Model of an ion on sidebands of two modes: lowest level of a sector

A doublet (σz = ±1, σ₊ = σ₋† = |↑⟩⟨↓|) couples to untruncated oscillators a and b. In units of a's quantum,
H = a†a + 2b†b + 0.1σz + 0.6(a²σ₊ + a†²σ₋) + 0.8(b†σ₊ + bσ₋).
Enclose the lowest energy E among the states that H connects to |0,1,↓⟩ (no quanta in a, one in b).

Bounds are rounded outwards (lower ones down, upper ones up). Gaps, misses and percentage errors come from the printed numbers.

a²σ₊ annihilates |0,1,↓⟩, and b†σ₊ and a†²σ₋ alternately generate |0,1,↓⟩, |0,2,↑⟩, |2,2,↓⟩, |2,3,↑⟩, |4,3,↓⟩, …. In this chain d(n) = ⟨n|H|n⟩ and β(n) = ⟨n−1|H|n⟩², counting sites from 0.
|2j,j+1,↓⟩: d(2j) = 2j + 2(j+1) − 0.1 = 4j + 1.9, β(2j) = 0.36(2j)(2j−1).
|2j,j+2,↑⟩: d(2j+1) = 2j + 2(j+2) + 0.1 = 4j + 4.1, β(2j+1) = 0.64(j+2).
Thus d = 1.9, 4.1, 5.9, 8.1, 9.9, 12.1, 13.9, 16.1, … and β = 0, 1.28, 0.72, 1.92, 4.32, 2.56, 10.8, 3.2, ….

For any weight q > 0, a link can lower the energy by at most qψ(n)² + (β/q)ψ(n−1)², by a completed square. So H ≥ diag R, with R(n) = d(n) − q(n) − β(n+1)/q(n+1) and q(0) = 0. The weights q(2j) = 2(2j) and q(2j+1) = 1.25(j+2) give
R(2j) = 4j + 1.9 − 2(2j) − 0.512 = 1.388,
R(2j+1) = 4j + 4.1 − 1.25(j+2) − 0.18(2j+1) = 2.39j + 1.42.
So R = 1.388, 1.42, 1.388, 3.81, 1.388, … and E ≥ R(0) = 1.388.

Now keep sites 0 to 3 exact. For the tail, q(2j) = 1.6(2j) and q(2j+1) = 1.6(j+2) give
R(2j) = 4j + 1.9 − 1.6(2j) − 0.4 = 0.8j + 1.5,
R(2j+1) = 4j + 4.1 − 1.6(j+2) − 0.225(2j+1) = 1.95j + 0.675.
Beyond site 3, R(n) ≥ R(4) = 3.1 ≥ x = 1.393, so there the pivots of H − x, eliminated inwards by p(n) = d(n) − x − β(n+1)/p(n+1), are at least q(n). From q(4) = 6.4, rounding down:
p(3): 6.707 − 4.32/6.4 → 6.032
p(2): 4.507 − 1.92/6.032 → 4.188
p(1): 2.707 − 0.72/4.188 → 2.535
p(0): 0.507 − 1.28/2.535 → 0.002
All are positive, so E ≥ 1.393. The state ψ = (50, −22, 4, −1) has Σψ² = 3001 and Σdψ² = 4750 + 1984.4 + 94.4 + 8.1 = 6836.9, and the links subtract 2(1100√1.28 + 88√0.72 + 4√1.92) ≥ 2649.4, so ⟨H⟩ ≤ (6836.9 − 2649.4)/3001 ≤ 1.396.

The coupling lowers the level by S = d(0) − E ≈ 0.505. Each row is a separate certificate, whose pivots keep more digits than the worked ones.
last site kept | lower (pivots) | upper (chain cut there) | gap/S | time
1 | 1.385 | 1.423 | 0.075 | 3 ms
2 | 1.3941 | 1.3968 | 0.0053 | 3 ms
3 | 1.39473 | 1.39495 | 4.4e-4 | 4 ms
4 | 1.3947804 | 1.3947890 | 1.7e-5 | 3 ms
5 | 1.39478334 | 1.39478395 | 1.2e-6 | 4 ms
6 | 1.394783478 | 1.394783496 | 3.6e-8 | 5 ms

The bound 1.388 misses by 1.3% of S, of which 90% is ⟨R⟩ − R(0) and 10% the dropped squares. Uncertified, ⟨a†a⟩ ≈ 0.0143, ⟨b†b⟩ ≈ 1.17 and ⟨σz⟩ ≈ −0.669.

Second-order perturbation theory about site 0 gives 1.9 − 1.28/2.2 ≈ 1.3182, which is too low by 15% of S. Fourth order adds (1.28/2.2²)(1.28/2.2 − 0.72/4) ≈ 0.1063, and the sum, 1.4245, is too high by 5.9% of S.

With the couplings scaled by λ, new round weights, and the miss and S taken from each row's upper bound:
λ | bound from the least R | E | its miss/S
0.25 | 1.86000 | [1.86404, 1.86405] | 11%
0.5 | 1.7400 | [1.7605, 1.7606] | 15%
1.5 | 0.748 | [0.885, 0.886] | 14%
2 | 0.1800 | [0.2760, 0.2761] | 5.9%
3 | −5.78 | [−2.12, −2.11] | 92%